A correlation in the repulsive lattice gas on the pyrochlore lattice

The infinite pyrochlore lattice has sites A, B, C and D in each cell (x,y,z). The bonds are A–B, A–B(−1,0,0), A–C, A–C(0,−1,0), A–D, A–D(0,0,−1), B–C, B–C(1,−1,0), B–D, B–D(1,0,−1), C–D, C–D(0,1,−1) and their translates, where a bare letter means cell 0. Each site holds n = 0 or 1 particles. The Boltzmann weight has a factor (1/2)^(nᵢnⱼ) for each bond and 4^nᵢ for each site. Bound ⟨nᵢnⱼ⟩ on sites A and B, averaged over the lattice's symmetries, in any periodic Gibbs state.

Bounds are rounded outwards (lower ones down, upper ones up), and the gaps between them come from the printed numbers.

Averaging over lattice symmetries keeps a state Gibbs. In a Gibbs state any finite set of free sites has Boltzmann probabilities given its boundary (the Dobrushin–Lanford–Ruelle equations), but the boundary's distribution is unknown. So any quantity's average lies between its least and greatest conditional mean, and terms that average to zero by symmetry may be added to it first. The tables give these conditional means, with one boundary state for each distinct row of means, and in each ⟨X⟩ is the wanted average.

Let site 0 = A be free, with the boundary 1 = B, 2 = B(−1,0,0), 3 = C, 4 = C(0,−1,0), 5 = D, 6 = D(0,0,−1). Take X = (n₀n₁ + n₀n₂ + n₀n₃ + n₀n₄ + n₀n₅ + n₀n₆)/6, Y = n₀, V = (n₁ + n₂ + n₃ + n₄ + n₅ + n₆)/6 and W = (n₁n₃ + n₁n₅ + n₂n₄ + n₂n₆ + n₃n₅ + n₄n₆)/6. By symmetry ⟨Y⟩ = ⟨V⟩ and ⟨X⟩ = ⟨W⟩.
boundary | odds 0:1 | X | Y | V | W | X + (12/73)(Y − V) − (3/8)(X − W)
000000 | 1:4 | 0 | 4/5 | 0 | 0 | 48/365
000001 | 1:2 | 1/9 | 2/3 | 1/6 | 0 | 0.152
000011 | 1:1 | 1/6 | 1/2 | 1/3 | 0 | 0.132
000101 | 1:1 | 1/6 | 1/2 | 1/3 | 1/6 | 0.194
000111 | 2:1 | 1/6 | 1/3 | 1/2 | 1/6 | 0.139
001111 | 4:1 | 2/15 | 1/5 | 2/3 | 1/3 | 0.132
010101 | 2:1 | 1/6 | 1/3 | 1/2 | 1/2 | 0.264
010111 | 4:1 | 2/15 | 1/5 | 2/3 | 1/2 | 0.194
011111 | 8:1 | 5/54 | 1/9 | 5/6 | 2/3 | 0.189
111111 | 16:1 | 1/17 | 1/17 | 1 | 1 | 0.257
X + (12/73)(Y − V) − (3/8)(X − W) is least at 000000, so ⟨X⟩ ≥ 48/365. X is greatest at 000011, 000101 and two other rows, so ⟨X⟩ ≤ 1/6.

Using every such identity gives a linear program for the boundary states' probabilities. Each row below adds one set of free sites, which replaces any that it contains. Gaps are relative to |⟨nᵢnⱼ⟩|, which is 0.148 at the last row's midpoint.
region added | unknowns | ⟨nᵢnⱼ⟩ ≥ | ⟨nᵢnⱼ⟩ ≤ | gap | time
each single site | 13 | 0.134 | 0.167 | 22% | 0.01 s
B(−1,0,0), A | 84 | 0.143 | 0.155 | 8.1% | 0.03 s
C(0,−1,0), B(−1,0,0), A | 208 | 0.1450 | 0.1544 | 6.4% | 0.08 s
A, B, A(1,0,0) | 496 | 0.1451 | 0.1513 | 4.2% | 0.3 s
D(0,0,−1), C(0,−1,0), B(−1,0,0), A | 506 | 0.1455 | 0.1513 | 3.9% | 0.3 s

In row 3, the range is [0.0179, 0.3556] from one region and its own symmetries alone, [0.1344, 0.2109] with identities between single sites and [0.1442, 0.1546] with those between pairs. The largest shifts, in total variation, that each neighbour alone can cause in a site's distribution sum to as much as 6×1/6 = 1.00, so Dobrushin's criterion does not apply. With the weight (1/2)^(nᵢnⱼ) changed to w^(nᵢnⱼ), row 3 gives [0.0395, 0.0517] at w = 1/5, [0.0777, 0.0883] at w = 1/3, [0.2538, 0.2601] at w = 2/3 and [0.3858, 0.3882] at w = 4/5.